Completing the square for H₇⁶⁺ as a pentagonal umbrella

Nucleus 1 (charge 1) is at (0,0,0); nuclei 2–6 (charge 1) are at height z = −1, 1.7 from the z axis, at azimuths 0°, 72°, …, 288°; nucleus 7 (charge 1) is at (0,0,2.4). They are held fixed. An electron in ℝ³, at distances r₁, …, r₇ from them, has H = −½Δ − 1/r₁ − … − 1/r₇ in atomic units. We bound its ground energy E from below by an inequality that holds point by point.

Bounds are rounded outwards (lower ones down, upper ones up). Gaps, and the percentages of them closed, come from the printed numbers.

For any real vector field F, ‖∇ψ + Fψ‖² ≥ 0 shows that E is at least the infimum of W = V + ½div F − ½|F|², V being H's potential. With unit vectors uᵢ pointing away from the nuclei, div uᵢ = 2/rᵢ. So F = u₁ + u₂ + u₃ + u₄ + u₅ + u₆ + u₇ cancels V exactly, but reaches |F| = 7 far away and proves only E ≥ −24.5.

The point group C₅v makes the sites within {2–6} equivalent. The distances are
site | to 1 | to 2 | to 3 | to 4 | to 5 | to 6 | to 7
1 | 0 | 1.97 | 1.97 | 1.97 | 1.97 | 1.97 | 2.4
2 | 1.97 | 0 | 1.998 | 3.23 | 3.23 | 1.998 | 3.80
7 | 2.4 | 3.80 | 3.80 | 3.80 | 3.80 | 3.80 | 0

Keep those cusps but let F = Σ fᵢuᵢ weaken with tᵢ = rᵢ/(rᵢ + 2). Then V + ½div F = Σ [(fᵢ − Zᵢ)/rᵢ + ½uᵢ·∇fᵢ], Zᵢ being the charges. Tuning the coefficients, and then searching among round ones nearby, gives
f₁ = 1 − 1.5t₁ − 0.7t₁² + 0.6t₁(t₂+t₃+t₄+t₅+t₆) − 0.2t₁t₇,
f₂ = 1 − 2.2t₂ − 3.8t₂² + 0.2t₂t₁ + 2.9t₂(t₃+t₆) − 0.6t₂(t₄+t₅) + 0.5t₂t₇,
f₇ = 1 − 1.8t₇ − 0.8t₇² − 0.8t₇t₁ + 0.4t₇(t₂+t₃+t₄+t₅+t₆),
and the others by symmetry. Far away every t is 1, so Σ fᵢ = 1.6 + 5×0.3 + (−0.4) = 2.7 and W = −3.645. At some nearer points, in floating point, with W from the two rounded columns before it:
point | all tᵢ | all fᵢ | V + ½div F | ½F² | W
centroid | 0.16 0.48 0.48 0.48 0.48 0.48 0.58 | 0.95 0.29 0.29 0.29 0.29 0.29 0.16 | −3.368 | 0.191 | −3.559
midway 1–2 | 0.33 0.33 0.46 0.55 0.55 0.46 0.60 | 0.86 0.65 0.24 0.19 0.19 0.24 0.04 | −3.263 | 0.193 | −3.456
midway 2–3 | 0.46 0.33 0.33 0.56 0.61 0.56 0.65 | 0.76 0.61 0.61 0.05 0.23 0.05 −0.12 | −3.035 | 0.447 | −3.482
midway 1–7 | 0.38 0.58 0.58 0.58 0.58 0.58 0.38 | 0.97 0.14 0.14 0.14 0.14 0.14 0.54 | −2.466 | 0.498 | −2.964
midway 2–4 | 0.36 0.45 0.37 0.45 0.52 0.52 0.63 | 0.82 0.32 0.54 0.32 0.24 0.24 −0.06 | −3.325 | 0.255 | −3.580
At a nucleus W stays finite, but can depend on the direction of approach: −3.57 ± 0.12 at 1, −3.20 ± 0.36 at 2 and −3.09 ± 0.59 at 7. The lowest value that a search finds is −3.684, at the distances 0.039, 2.0, 2.0, 2.0, 2.0, 2.0, 2.4 from the nuclei. Points prove nothing between them, so interval arithmetic covers space, up to symmetry, with about 30000 boxes, and proves W ≥ −3.69 in all of them and beyond. Hence E ≥ −3.69.

W is concave in the coefficients, so tuning them is a convex problem. The proved floors below come from unrounded coefficients, tuned with a penalty on their size and a margin far away to spare boxes; the last column is the optimum without those, on sample points and uncertified. If ten million boxes give no proof, the penalty is raised, and the table counts only the last try. Gaps are measured from the top of −3.5287 ≤ E ≤ −3.5267, which 17 Sturmian shells give in 2.8 s.
terms in fᵢ | coefficients | E ≥ | gap/(−E) | boxes | time | optimum
tᵢ | 3 | −5.03 | 43% | 2000 | 0.5 s | −4.98
up to tᵢ² | 6 | −4.43 | 26% | 200000 | 0.7 s | −4.40
up to tᵢ⁴ | 12 | −3.84 | 8.9% | 30000 | 0.5 s | −3.79
up to tᵢ², tᵢtⱼ | 14 | −3.599 | 2.1% | 500000 | 3.5 s | −3.587
up to tᵢ³, tᵢtⱼ | 17 | −3.575 | 1.4% | 2000000 | 12 s | −3.572
up to tᵢ⁴, tᵢtⱼ, tᵢ²tⱼ, tᵢtⱼ² | 36 | −3.549 | 0.63% | 2000000 | 14 s | −3.537

From the optimum −4.40, two more powers of tᵢ close 70% of the gap, and the products tᵢtⱼ instead close 93%. Leaving out one product and its symmetric partners lowers the optimum −3.587 to −3.688 for t₂t₄ (3.23 apart), −3.657 for t₁t₂ (1.97 apart), −3.633 for t₁t₇ (2.4 apart), −3.629 for t₂t₇ (3.80 apart) and −3.623 for t₂t₃ (1.998 apart).